Second-order bounds on the quadrupole moment Θ_zz of beryllium oxide

Beryllium oxide, BeO, has a bond of 1.33 Å, with z pointing from Be to O. Ĥ is the Coulomb Hamiltonian of 8 electrons (4 more are frozen) in 8 orbitals: 3σ² 4σ² 1π⁴ of Hartree–Fock (RHF) in cc-pVTZ, and the 4 virtual combinations closest to the ANO-RCC-MB space. Its rounded integrals define a finite-basis problem, not the continuum one. Energies are in Eh, with totals counted from E(RHF) = −89.443 Eh. The Fock levels are 3σ −1.150 (80% on O), 4σ −0.459 (95% on O), 1π −0.386 (80% on O), 5σ −0.038 (98% on Be), 2π 0.210 (80% on Be) and 6σ 0.514 (77% on Be). Percentages are uncertified weights of orbitals on atoms and, below, of vectors in excitations i → a of the RHF determinant (only the largest are listed).

ψ is the lowest of 492 ¹A₁ states (in C₂v), and A is the quadrupole moment Θ_zz, ½Σq(3z² − r²) over all charges q, about the centre of nuclear charge (in ea₀²). Operators are projected on these states. Enclose ⟨A⟩ in ψ with a width quadratic in the error of the trial states φ: configuration interaction truncated by excitation rank. A sharp floor under the second level may be used. Bounds are rounded outwards. Widths are taken from the printed bounds; other table entries, intermediate steps and diagnostics use unrounded values.

As exceptions, shares of the width and ratios quoted in the text come from the printed numbers. The bound s on the sine of φ's angle to ψ is rounded up.

The one-electron matrix of A has the rounded eigenvalues −10.64, −2.31, −1.53 (×2), −0.03 (×2), −0.002, 0.98, and the nuclei and frozen electrons add 9.80. Filling the unrounded ones from either end with 4 pairs gives A₋ = −22.3 ≤ A ≤ A₊ = 11.7. The second ¹A₁ level (81% 4σ → 5σ), rounded down, is β = 0.013. A verified Cholesky factorization of Ĥ − β plus a rank-one term proves that only ψ lies below it (this step needs the whole matrix, and is not timed below). Let E and a be the means in φ, r = (Ĥ − E)φ, σ = ‖r‖ and f = (A − a)φ. By Temple and Eckart, the sine of φ's angle to ψ is at most s = σ/√(σ² + (β − E)²).

For x ⊥ φ, subtracting [Ĥ, |x⟩⟨φ| − |φ⟩⟨x|] from A leaves ⟨A⟩ unchanged since ψ is an eigenstate (the hypervirial theorem). In φ, the mean becomes a′ = a − 2⟨r, x⟩ and the spread ρ = ‖f − Kx‖, where K is Ĥ − E projected off φ. Splitting ψ along and across φ then puts ⟨A⟩ between a′ ∓ 2sρ + s²(A∓ − a′ ∓ 2σ‖x‖), and solving Kx ≈ f removes the term linear in s.

CISDTQ5 has E = −0.0847 and σ = 0.01076, so s = 0.01076/√(0.01076² + 0.0977²) ≈ 0.110. It has a = 4.736, ‖f‖ = 2.844 and ⟨r, f⟩ = −9.64×10⁻⁶. On f, K has mean 0.41513 and root mean square 0.52424, so the best multiple is x = (0.41513/0.52424²) f = 1.51 f, with ρ = 2.844×√(1 − (0.41513/0.52424)²) ≈ 1.74. With x minimizing ρ among m vectors f, Kf, …:
m | ms | ρ | ‖x‖ | a′ | 2sρ | lower | upper
0 | – | 2.84 | 0 | 4.736 | 0.623 | 3.7 | 5.5
1 | 2 | 1.74 | 4.30 | 4.736 | 0.380 | 4.0 | 5.3
2 | 7 | 1.56 | 5.22 | 4.734 | 0.342 | 4.0 | 5.2
4 | 11 | 1.35 | 6.89 | 4.735 | 0.297 | 4.1 | 5.2
8 | 16 | 0.574 | 16.0 | 4.735 | 0.126 | 4.28 | 4.95
16 | 23 | 0.0228 | 18.9 | 4.735 | 0.00499 | 4.40 | 4.83
32 | 33 | 1.34×10⁻⁵ | 18.9 | 4.735 | 2.94×10⁻⁶ | 4.40 | 4.83

At m = 16 the bounds are 4.735 − 0.00499 − 0.0120×(27.03 + 0.41) and 4.735 + 0.00499 + 0.0120×(6.97 + 0.41). The two terms in ρ are then 2.3% of the width, against 69% at m = 0. The last x is 79% 4σ → 5σ and 9.9% 4σ 1π → 5σ 2π, and its largest contributions to a′ − a are −0.00048 (4σ² 1π⁴ → 5σ² 2π⁴), −0.00024 (3σ 4σ² 1π³ → 5σ² 2π³ 6σ) and −0.00023 (3σ 4σ 1π⁴ → 5σ 2π⁴ 6σ).

Diagonalization gives 4.7346, from which these errors are counted. Each row uses the first m within 15% of its best width, and the last column divides its width by 0.653, the distance from RHF's 5.388 to the uncertified true 4.735 (A₋ or A₊ marks a bound no better than that):
φ | dimension | σ | s | error of a | of the last a′ | width at m = 0 | m used | lower | upper | relative width
RHF | 1 | 0.325 | 1.000 | 0.65 | −1.4 | 34 | 0 | A₋ | A₊ | 52
CISD | 51 | 0.153 | 0.865 | 0.15 | 0.020 | 32 | 0 | −20 | A₊ | 49
CISDT | 159 | 0.0713 | 0.599 | 0.059 | 0.0066 | 20 | 4 | −7 | 10 | 26
CISDTQ | 333 | 0.0507 | 0.464 | 0.025 | 0.0021 | 13 | 8 | −2.0 | 7.2 | 14
CISDTQ5 | 441 | 0.0108 | 0.110 | 0.0013 | 7.0×10⁻⁵ | 1.8 | 16 | 4.40 | 4.83 | 0.66
CISDTQ56 | 485 | 0.00132 | 0.0136 | 2.3×10⁻⁵ | 6.3×10⁻⁷ | 0.17 | 32 | 4.7296 | 4.7359 | 0.0096

For RHF and CISD the commutator gains less than 15%. From CISD to CISDTQ56, s falls 64-fold, the plain width 190-fold and the corrected one 5000-fold. The RHF value, 5.38759, is first excluded by CISDTQ5, and CISDTQ56 proves that correlation in this space lowers ⟨A⟩ by 0.6516 to 0.6580 ea₀². ⟨A⟩ is positive, as CISDTQ5 is the first to prove. Of the uncertified shift, −0.653, changes of occupation (chiefly 4σ −0.061, 1π −0.124, 5σ +0.055, 2π +0.123 and 6σ +0.016) supply −0.569. The other −0.084 is off-diagonal, A_pq times the density matrix, with its largest terms from 4σ–5σ (2×0.426×(−0.188) ≈ −0.16), 5σ–6σ (2×4.19×0.0146 ≈ 0.12) and 4σ–6σ (2×0.900×(−0.0149) ≈ −0.027).

Changing Be–O from 1.33 Å, with new orbitals, CISDTQ56 gives:
Be–O | RHF | range | s | m | ρ | a′ | lower | upper
1.20 Å | 4.51 | [−20, 11] | 0.0099 | 16 | 0.0090 | 4.2241 | 4.2215 | 4.2249
1.60 Å | 6.8 | [−27.6, 13.3] | 0.024 | 32 | 9.1×10⁻⁵ | 5.075 | 5.056 | 5.080
1.80 Å | 5.91 | [−32.3, 14.5] | 0.018 | 32 | 0.00079 | 4.734 | 4.723 | 4.738
2.10 Å | 4.64 | [−40.1, 16.8] | 0.011 | 32 | 0.0071 | 4.2434 | 4.2383 | 4.2450

So ⟨A⟩ is higher at 1.60 Å than at any other value shown.